Building a superpotential for the isochrone potential, one function at a time

In the continuum in three dimensions, H = −½∇² + V(r) (ħ = 1, unit mass), with V(r) = −20/(1 + √(1 + r²)). Bound the lowest level E with ℓ = 0 and with ℓ = 1 by factorizing H. Errors are relative to the binding energy.

Bounds are rounded outwards (lower ones down, upper ones up). Errors come from the printed numbers, unless stated otherwise.

For ℓ = 0 and any φ(r), let A = d/dr − 1/r + φ. On reduced radial functions H = ½A†A + L, where L = V + ½(φ′ + 2φ/r − φ²), so E ≥ inf L (Barta), as A†A ≥ 0. If the solution of Au = 0 has a finite norm and energy, it gives the upper bound ⟨L⟩. Maximizing inf L is a convex problem. Of 27 candidate terms, each step adds the one that does best and can be rounded and proved in interval arithmetic, with near ties going to the shorter formula. A few of the others, picked by rank, are compared with it, using unrounded and uncertified optima. The tables give each step's bounds, L at a few radii, and the time to round and prove the lower bound. Errors are measured from the middle of the node count's interval.

1. Alone, r/(4 + r²) leaves an error of 1.2%. Using r e^(−0.25r²) instead would make it 1.7 times as large, and using r/√(4 + r²) instead would make it 1.9 times as large. With φ = 7r/(4 + r²), L = −20/(1 + √(1 + r²)) + 10.5/(4 + r²) − 31.5r²/(4 + r²)² ≥ −7.448, tightest at r ≈ 0.91. Here u = r (4 + r²)^(−7/2).
2. Adding r/√(4 + r²) removes 74% of the error. That gain would be 82% as large with r e^(−0.25r²), under 1% with 1/√r and under 1% with a constant. With φ = 3r/(4 + r²) + 1.992r/√(4 + r²), L = 2.988/√(4 + r²) − 20/(1 + √(1 + r²)) + 4.5/(4 + r²) − 1.984032r²/(4 + r²) − 6.972r²/(4 + r²)^(3/2) − 7.5r²/(4 + r²)² ≥ −7.381, tightest at r ≈ 0 and 1.3. Here u = r (4 + r²)^(−3/2) exp(−1.992√(4 + r²)).
3. Adding r/√(1 + r²) removes 93% of the error. That gain would be 96% as large with r/(1 + r²), 57% with e^(−0.5r) and 37% with 1/r. With φ = −0.3r/(4 + r²) + 2.65r/√(4 + r²) + 0.5176r/√(1 + r²), φ′ = 0.3(2 + r)(r − 2)/(4 + r²)² + 10.6/(4 + r²)^(3/2) + 0.5176/(1 + r²)^(3/2) and L ≥ −7.3587, tightest at r ≈ 0.65 and 1.5.
4. Adding r e^(−0.25r²) removes 90% of the error. That gain would be 92% as large with r/(1 + r²). With φ = 2.4r/(4 + r²) + 2.252r/√(4 + r²) + 0.3345r/√(1 + r²) − 0.29794r e^(−0.25r²), φ′ = −2.4(2 + r)(r − 2)/(4 + r²)² + 9.008/(4 + r²)^(3/2) + 0.3345/(1 + r²)^(3/2) + 0.14897(r² − 2)e^(−0.25r²) and L ≥ −7.35721, tightest at r ≈ 0.52, 1.2 and 2.0.

A validated node count gives −7.35703818 < E < −7.35703817.
step | lower | error | upper | error | L(0.2) | L(0.51) | L(0.9) | L(1.4) | L(2) | time
1 | −7.448 | 1.2% | −7.330 | 0.37% | −7.380 | −7.409 | −7.447 | −7.328 | −6.837 | 10 ms
2 | −7.381 | 0.33% | −7.35643 | 0.0083% | −7.374 | −7.354 | −7.362 | −7.378 | −7.255 | 30 ms
3 | −7.3587 | 0.023% | −7.3570309 | 0.000099% | −7.3513 | −7.3580 | −7.3577 | −7.3584 | −7.3499 | 80 ms
4 | −7.35721 | 0.0023% | −7.35703740 | 0.000011% | −7.35656 | −7.35720 | −7.35709 | −7.35708 | −7.35719 | 0.2 s

Refitting without one term multiplies the final unrounded error by 9.0 (r/(4 + r²)), 89 (r/√(4 + r²)), 32 (r/√(1 + r²)) and 10 (r e^(−0.25r²)). At step 4 the dual optimum (uncertified), the lowest-energy distribution that these terms can't rule out, puts probabilities 0.439, 0.488 and 0.073 at r ≈ 0.540, 1.17 and 2.01. Its ⟨r⟩ ≈ 0.955 and ⟨V⟩ ≈ −8.40 compare with the true 0.952 and −8.40.

For ℓ = 1, L = V + ½(φ′ + 4φ/r − φ²).

1. Alone, r/(4 + r²) leaves an error of 2.7%. Using r/√(1 + r²) instead would make it 1.1 times as large, and using r e^(−0.5r) instead would make it 1.2 times as large. With φ = 7r/(4 + r²), L = −20/(1 + √(1 + r²)) + 17.5/(4 + r²) − 31.5r²/(4 + r²)² ≥ −6.16, tightest at r ≈ 1.4. Here u = r² (4 + r²)^(−7/2).
2. Adding r e^(−0.2r) removes 95% of the error. That gain would be 87% as large with r/√(25 + r²). With φ = 2.2r/(4 + r²) + 1.114r e^(−0.2r), L = 2.785e^(−0.2r) − 0.1114r e^(−0.2r) − 20/(1 + √(1 + r²)) − 0.620498r²e^(−0.4r) + 5.5/(4 + r²) − 2.4508r²e^(−0.2r)/(4 + r²) − 4.62r²/(4 + r²)² ≥ −6.0046, tightest at r ≈ 1.7.
3. Adding r e^(−0.25r²) removes 77% of the error. That gain would be 70% as large with r/√(1 + r²). With φ = 3.9r/(4 + r²) + 0.95r e^(−0.2r) − 0.2617r e^(−0.25r²), φ′ = −3.9(2 + r)(r − 2)/(4 + r²)² + 0.19(5 − r)e^(−0.2r) + 0.13085(r² − 2)e^(−0.25r²) and L ≥ −5.9989, tightest at r ≈ 0.91 and 2.0.

A validated node count gives −5.9972127 < E < −5.9972126.
step | lower | error | upper | error | L(0.4) | L(0.89) | L(1.4) | L(1.9) | L(3) | time
1 | −6.16 | 2.7% | −5.949 | 0.80% | −5.71 | −5.99 | −6.15 | −6.02 | −5.14 | 10 ms
2 | −6.0046 | 0.12% | u ∉ L² | – | −5.9916 | −5.9988 | −6.0006 | −6.0032 | −5.896 | 50 ms
3 | −5.9989 | 0.028% | −5.997180 | 0.00054% | −5.9781 | −5.9988 | −5.9984 | −5.9987 | −5.9581 | 70 ms

At step 3 the dual optimum (uncertified), the lowest-energy distribution that these terms can't rule out, puts probabilities 0.59 and 0.41 at r ≈ 1.0 and 2.0. Its ⟨r⟩ ≈ 1.41 and ⟨V⟩ ≈ −7.42 compare with the true 1.41 and −7.41.

These factorizations alone put the excitation energy between 1.3581 and 1.3601.